A wire network of nine cells at flux 2/5 per square

· 1 · ·
· 2 3 4
5 6 7 ·
8 9 · ·

Equal digits mark the unit squares of one cell, and thin wires follow the cells' outlines. With f = 2/5 flux quanta per square, bound the lowest eigenvalue λ of (−i d/ds − a)², where a is the vector potential along a wire and junctions are Kirchhoff. In a superconductor, λ sets the Little–Parks shift of Tc.

Bounds are rounded outwards (lower ones down, upper ones up). Percentages come from the printed bounds.

From the picture's lower left corner, the junctions are at A(1, 3), B(2, 3), C(3, 3), D(1, 2), E(2, 2), F(3, 2), G(0, 1), H(1, 1), I(2, 1), J(1, 0). A ring of length P whose flux is δ from an integer costs at least (2πδ/P)². Share out each wire's kinetic energy among rings:

cells enclosed | wires | P | flux | level | share | share×level ≥
1 | AB AB′ | 4 | 2/5 | π²/25 | 1/2 | 0.197
2 | AB AD BE DE | 4 | 2/5 | π²/25 | 1/2 | 0.197
3 | BC BE CF EF | 4 | 2/5 | π²/25 | 1/2 | 0.197
4 | CF CF′ | 4 | 2/5 | π²/25 | 1/2 | 0.197
5 | DG DH GH | 4 | 2/5 | π²/25 | 1/2 | 0.197
7 | EF EI FI | 4 | 2/5 | π²/25 | 1/2 | 0.197
8 | GH GJ HJ | 4 | 2/5 | π²/25 | 1/2 | 0.197
9 | HI HJ IJ | 4 | 2/5 | π²/25 | 1/2 | 0.197
5, 6, 8, 9 | DE DG EI GJ IJ | 8 | 8/5 | π²/100 | 1/2 | 0.049
1, 2, 3, 4, 6, 7 | AB′ AD BC CF′ DH FI HI | 12 | 12/5 | π²/225 | 1/2 | 0.021

No wire's shares may exceed 1 in all, and each wire collects share×level from every ring through it. The phase θ is for later.

wire | cells beside it | ℓ | θ = 2πf∫x dy | share used | cost per probability
AB | 1, 2 | 1 | 0 | 1 | 0.197 + 0.197 = 0.394
AB′ | 1 | 3 | −4π/5 | 1 | 0.197 + 0.021 = 0.218
AD | 2 | 1 | −4π/5 | 1 | 0.197 + 0.021 = 0.218
BC | 3 | 1 | 0 | 1 | 0.197 + 0.021 = 0.218
BE | 2, 3 | 1 | −8π/5 | 1 | 0.197 + 0.197 = 0.394
CF | 3, 4 | 1 | −12π/5 | 1 | 0.197 + 0.197 = 0.394
CF′ | 4 | 3 | −16π/5 | 1 | 0.197 + 0.021 = 0.218
DE | 2, 6 | 1 | 0 | 1 | 0.197 + 0.049 = 0.246
DG | 5 | 2 | 0 | 1 | 0.197 + 0.049 = 0.246
DH | 5, 6 | 1 | −4π/5 | 1 | 0.197 + 0.021 = 0.218
EF | 3, 7 | 1 | 0 | 1 | 0.197 + 0.197 = 0.394
EI | 6, 7 | 1 | −8π/5 | 1 | 0.197 + 0.049 = 0.246
FI | 7 | 2 | −12π/5 | 1 | 0.197 + 0.021 = 0.218
GH | 5, 8 | 1 | 0 | 1 | 0.197 + 0.197 = 0.394
GJ | 8 | 2 | 0 | 1 | 0.197 + 0.049 = 0.246
HI | 6, 9 | 1 | 0 | 1 | 0.197 + 0.021 = 0.218
HJ | 8, 9 | 1 | −4π/5 | 1 | 0.197 + 0.197 = 0.394
IJ | 9 | 2 | −8π/5 | 1 | 0.197 + 0.049 = 0.246

The cheapest wire bounds the whole, so λ ≥ 0.218, set by AB′, AD, BC, CF′, DH, FI and HI. From above, London's trial state has constant modulus. If its phase winds (0, 0, 1, 0, 0, 1, 0, 1, 0) times around the cells, its loop currents 2πj obey Kirchhoff's equations, with lengths as resistances and winding − flux as the source:

4j₁ − j₂ = −2/5
−j₁ + 4j₂ − j₃ − j₆ = −2/5
−j₂ + 4j₃ − j₄ − j₇ = 1 − 2/5
−j₃ + 4j₄ = −2/5
4j₅ − j₆ − j₈ = −2/5
−j₂ − j₅ + 4j₆ − j₇ − j₉ = 1 − 2/5
−j₃ − j₆ + 4j₇ = −2/5
−j₅ + 4j₈ − j₉ = 1 − 2/5
−j₆ − j₈ + 4j₉ = −2/5

Thus j ≈ (−0.12055, −0.08222, 0.09752, −0.07562, −0.04452, 0.09416, −0.05208, 0.12774, −0.04452), and Σj×(right side) ≈ 0.3595. Times 4π², over the total length 26, this gives λ ≤ 0.5459. The windings (1, 0, 1, 0, 0, 1, 0, 1, 0) give the next-lowest value, 0.5900.

Solving on each wire gives an exact count. The levels below k² number Σ⌊kℓ/π⌋ plus the negative pivots of the Hermitian matrix with diagonal Σ cot kℓ and off-diagonals −Σexp(iθ)/sin kℓ.

Here every kℓ is below π, so only the pivots count.

k | pivots, A to J | count
0.673 | 2.03, 2.83, 1.12, 2.35, 3.07, 1.08, 1.15, 2.73, 0.839, 0.0031 | 0
0.6731 | 2.03, 2.83, 1.12, 2.35, 3.07, 1.07, 1.15, 2.72, 0.836, −0.0011 | 1

The count gives 0.45292 ≤ λ ≤ 0.45307. The rings reach 48% of that upper bound, and London's exceeds it by 20%.

The three methods at this and other fields:

flux f | rings' bound, best shares | λ | London's bound | windings
1/20 | 0.0136 | 0.0216 to 0.0217 | 0.0218 | (0, 0, 0, 0, 0, 0, 0, 0, 0)
1/10 | 0.0517 | 0.0853 to 0.0854 | 0.0869 | (0, 0, 0, 0, 0, 0, 0, 0, 0)
1/5 | 0.119 | 0.239 to 0.240 | 0.329 | (0, 0, 0, 0, 0, 1, 0, 0, 0)
3/10 | 0.161 | 0.378 to 0.379 | 0.485 | (0, 0, 0, 0, 0, 1, 0, 0, 0)
2/5 | 0.219 | 0.45292 to 0.45307 | 0.546 | (0, 0, 1, 0, 0, 1, 0, 1, 0)
1/2 | 0.342 | 0.460 to 0.461 | 0.573 | (0, 1, 0, 1, 1, 0, 1, 0, 1)